A particle in a polyiamond of 23 triangles

·· ·· ▲A ▼B ·· ·· ·· ··
·· ·· ▼C ▲D ▼E ▲F ·· ··
·· ·· ·· ▼G ▲H ▼I ▲J ··
·· ▲K ▼L ▲M ▼N ▲O ▼P ▲Q
▲R ▼S ·· ·· ▲T ▼U ▲V ▼W

These equilateral triangles of side 1 are joined along their common edges. Bound the lowest eigenvalue λ₁ of the continuum −∇² with hard walls. How much must be known about the higher levels?

Bounds are rounded outwards (lower ones down, upper ones up), and the tabulated levels μ are rounded down and Ritz values up. Gaps come from the printed bounds.

The area is 23√3/4, so Faber–Krahn gives λ₁ ≥ 1.824. Along the three lattice directions, chord lengths ℓ are at most (5, 4, 3) in N and O; (4, 4, 3) in P; (4, 4, 2) in Q. Each chord costs at least π²/ℓ², |∇ψ|² is 2/3 of the three squared derivatives' sum, and no triangle, listed or not, has a smaller Σ1/ℓ² than the first, so λ₁ ≥ (2π²/3)(1/25 + 1/16 + 1/9) ≥ 1.405.

Crouzeix–Raviart functions are linear on each triangle and match only at edge midpoints. Their lowest level μ obeys μu = 16u − 4s, where s sums u over the other edges of an edge's two triangles. By Collatz–Wielandt, the largest s/u for any positive u on the 25 inner edges bounds μ from below:

edge | u | s | s/u ≤
AB | 2 | 6 | 3.000
AC | 6 | 2 + 16 = 18 | 3.000
CD | 16 | 6 + 19 + 27 = 52 | 3.250
DE | 19 | 16 + 27 + 19 = 62 | 3.264
DG | 27 | 16 + 19 + 54 = 89 | 3.297
EF | 19 | 19 + 42 = 61 | 3.211
FI | 42 | 19 + 69 + 50 = 138 | 3.286
GH | 54 | 27 + 69 + 82 = 178 | 3.297
HI | 69 | 42 + 54 + 82 + 50 = 228 | 3.305
HN | 82 | 54 + 69 + 58 + 89 = 270 | 3.293
IJ | 50 | 42 + 69 + 53 = 164 | 3.280
JP | 53 | 50 + 79 + 46 = 175 | 3.302
KL | 7 | 3 + 20 = 23 | 3.286
KS | 3 | 7 + 1 = 8 | 2.667
LM | 20 | 7 + 58 = 65 | 3.250
MN | 58 | 82 + 20 + 89 = 191 | 3.294
NO | 89 | 82 + 58 + 79 + 73 = 292 | 3.281
OP | 79 | 53 + 89 + 73 + 46 = 261 | 3.304
OU | 73 | 89 + 79 + 34 + 38 = 240 | 3.288
PQ | 46 | 53 + 79 + 20 = 152 | 3.305
QW | 20 | 46 + 18 = 64 | 3.200
RS | 1 | 3 | 3.000
TU | 34 | 73 + 38 = 111 | 3.265
UV | 38 | 73 + 34 + 18 = 125 | 3.290
VW | 18 | 20 + 38 = 58 | 3.223

So μ ≥ 16 − 4×76/23 = 64/23, from HI and PQ. Liu's bound 1/λ₁ ≤ 1/μ + (0.1893h)² allows for what such functions miss on triangles of side h. With h = 1 it gives λ₁ ≥ 2.530. From above, take a continuous piecewise linear ψ with these values on the lattice with h = 1/2, where dots lie on the wall:

             ·   ·   ·
           ·   0   ·
         ·   1   ·   ·   ·
           ·   3   6   6   ·
             ·   7  13  11   ·
               ·  11  18  13   ·
         ·   ·   ·  15  20  13   ·
       ·   0   2   7  16  18  11   ·
     ·   0   ·   ·   ·  13  13   6   ·
   ·   0   ·       ·   4   8   6   ·
 ·   ·   ·       ·   ·   ·   ·   ·

With Σψ² = 3073 and Σψψ′ = 7187 over neighbouring pairs, λ₁ ≤ 32(9219 − 7187)/(9219 + 7187) ≤ 3.964. On finer meshes, the same two methods give:

h | edges | μ | lower | upper | gap/upper | time
1/2 | 119 | 3.2523 | 3.160 | 3.952 | 20% | 8 ms
1/4 | 514 | 3.414 | 3.388 | 3.669 | 7.7% | 10 ms
1/8 | 2132 | 3.479 | 3.472 | 3.578 | 3.0% | 40 ms
1/16 | 8680 | 3.505 | 3.503 | 3.545 | 1.2% | 0.3 s (also bounding λ₂ to λ₅)

The finest mesh also proves λ₂ ≥ ρ = 5.8. For a normalized trial state u of energy Λ < ρ and a field σ with div σ = −Λu, let η² = ∫|σ − ∇u|². Lehmann–Goerisch gives 1/λ₁ ≤ 1/Λ + ρη²/(Λ²(ρ − Λ)).

degree | triangles | η² | lower | upper Λ | gap/upper | time
2 | 92 | 0.073 | 3.39 | 3.58 | 5.3% | 10 ms
4 | 92 | 0.019 | 3.487 | 3.536 | 1.4% | 10 ms
2 | 196, graded | 0.0111 | 3.505 | 3.534 | 0.82% | 10 ms
4 | 300, graded | 9.1×10⁻⁵ | 3.52387 | 3.52411 | 0.0068% | 40 ms

Keep degree 4 without grading, whose lowest Ritz values are 3.536, 5.827, 8.885 and 11.20. With n states, ρ must bound level n + 1 and exceed the n-th of these.

n | source of ρ | ρ | λ₁ ≥ | gap/3.536
1 | two equal discs (Krahn–Szegő) | 3.64 | 2.96 | 16%
1 | h = 1/2 | 5.28 | 3.478 | 1.6%
1 | h = 1/4 | 5.65 | 3.485 | 1.4%
1 | h = 1/16 | 5.80 | 3.487 | 1.4%
2 | h = 1/16 | 8.82 | 3.504 | 0.90%
4 | h = 1/16 | 12.7 | 3.508 | 0.79%